Ground-state energy of soft matter in 4 dimensions with the harmonic contact repulsion max(0, 1 − r/2)²

Identical classical particles lie in 4 dimensions at mean density 1, with the pair energy v(r) = max(0, 1 − r/2)². They may coincide. Bound e₀, the infimum of the energy per particle e over all periodic configurations, with any cell and any number of particles in it.

Bounds are rounded outwards (lower ones down, upper ones up). Unless stated otherwise, gaps come from the printed bounds.

Poisson summation gives, for any smooth and rapidly falling radial h,
e = [ĥ(0) − h(0)]/2 + ½ Σ n (v − h)(r) + ½ Σ m ĥ(k),
where n is the mean number of partners at distance r, m ≥ 0 is the Bragg intensity at |k| > 0 (1 for each reciprocal vector of a lattice), and transforms use exp(−2πik·x). The first term is Cohn and Kumar's bound if h ≤ v and ĥ ≥ 0. Numerically v̂(0) = 5.264, and v̂ dips to −0.00034 at k = 1.29, so h = v isn't allowed. The D₄ crystal has its first Bragg shell at 1.189, and putting that at the dip would take (1.189/1.29)⁴ = 0.72 particles per site.

The best trial crystal from a wider scan, and four of its rivals, with each pair on a site costing v(0) = 1. Both v and e use the unrounded r, and e covers all shells, with the tail bounded.
crystal | per site | first three r (n) on other sites | v(r) | e, at most
D₄ | 1 | 1.189 (24), 1.682 (24), 2.06 (96) | 0.164, 0.0253, 0 | 2.276
A₄ | 1 | 1.156 (20), 1.636 (30), 2.003 (60) | 0.178, 0.0332, 0 | 2.277
A₄* | 1 | 1.094 (10), 1.34 (20), 1.729 (20) | 0.205, 0.109, 0.0183 | 2.301
ℤ⁴ | 2 | 1.189 (16), 1.682 (48), 2.06 (64) | 0.164, 0.0253, 0 | 2.423
A₄ | 2 | 1.375 (40), 1.945 (60), 2.382 (120) | 0.0976, 0.000757, 0 | 2.474

A certificate of degree 3. With x = 0.5πr² and y = πk²/0.5, the transform takes x, x², x³ times e⁻ˣ to 2 − y, 6 − 6y + y², 24 − 36y + 12y² − y³ times 0.5^(−2) e⁻ʸ. So
h = (0.807 − 0.0727x + 0.28x² − 0.0477x³) e⁻ˣ has
ĥ = 0.5^(−2) (1.1968 + 0.1099y − 0.2924y² + 0.0477y³) e⁻ʸ.
Interval arithmetic proves h ≤ v and ĥ ≥ 0. It's nearly tight at r = 1.1 (v = 0.2025, h = 0.2022), r = 1.92 (v = 0.001600, h = 0.001568) and k = 0.78 (ĥ = 0.00076). With ĥ(0) = 4.7872 it gives e₀ ≥ 1.99.

Higher degrees, verified in the same way, with the best of five widths. Gaps are relative to the correlation energy, 0.356, by which the upper bound undercuts the 2.632 of uncorrelated particles. The shells (uncertified) are the first with a weight over 0.001 in the relaxed optimum, the cheapest n, m ≥ 0 that obey Poisson's formula to that degree. No configuration need have them.
degree | x/πr² | r (n) | k (m) | lower bound | gap | seconds (for that width)
3 | 0.5 | 1.099 (18.6), 1.92 (132) | 0.785 (2.36) | 1.995 | 79% | 0.05
7 | 1 | 1.043 (11.7), 1.393 (15.7), 1.927 (104) | 0.774 (1.77), 1.293 (28.5) | 2.130 | 41% | 0.06
15 | 1 | 1.077 (14.1), 1.439 (14.4), 1.906 (87.6) | 0.774 (1.46), 1.273 (27.2) | 2.167 | 31% | 0.1
27 | 1 | 1.081 (14.5), 1.446 (14.2), 1.905 (86.7) | 0.774 (1.44), 1.273 (27.3) | 2.169 | 30% | 0.1
41 | 1.5 | 1.081 (14.5), 1.446 (14.2), 1.905 (86.7) | 0.774 (1.44), 1.273 (27.3) | 2.169 | 30% | 0.2
So 2.169 ≤ e₀ ≤ 2.276.

The gap, from unrounded values, shell by shell in the best trial state:
shell | n or m | share of gap
r = 1.189 | 24 | 0.7%
r = 1.682 | 24 | 3.6%
r = 2.06 | 96 | 49.8%
k = 1.189 | 24 | 28.0%
k = 1.682 | 24 | 6.0%
k = 2.06 | 96 | 10.7%
Farther shells supply 1.2%.

The last h also proves e₀ ≥ 2.5947ρ − 0.4257 at every density ρ.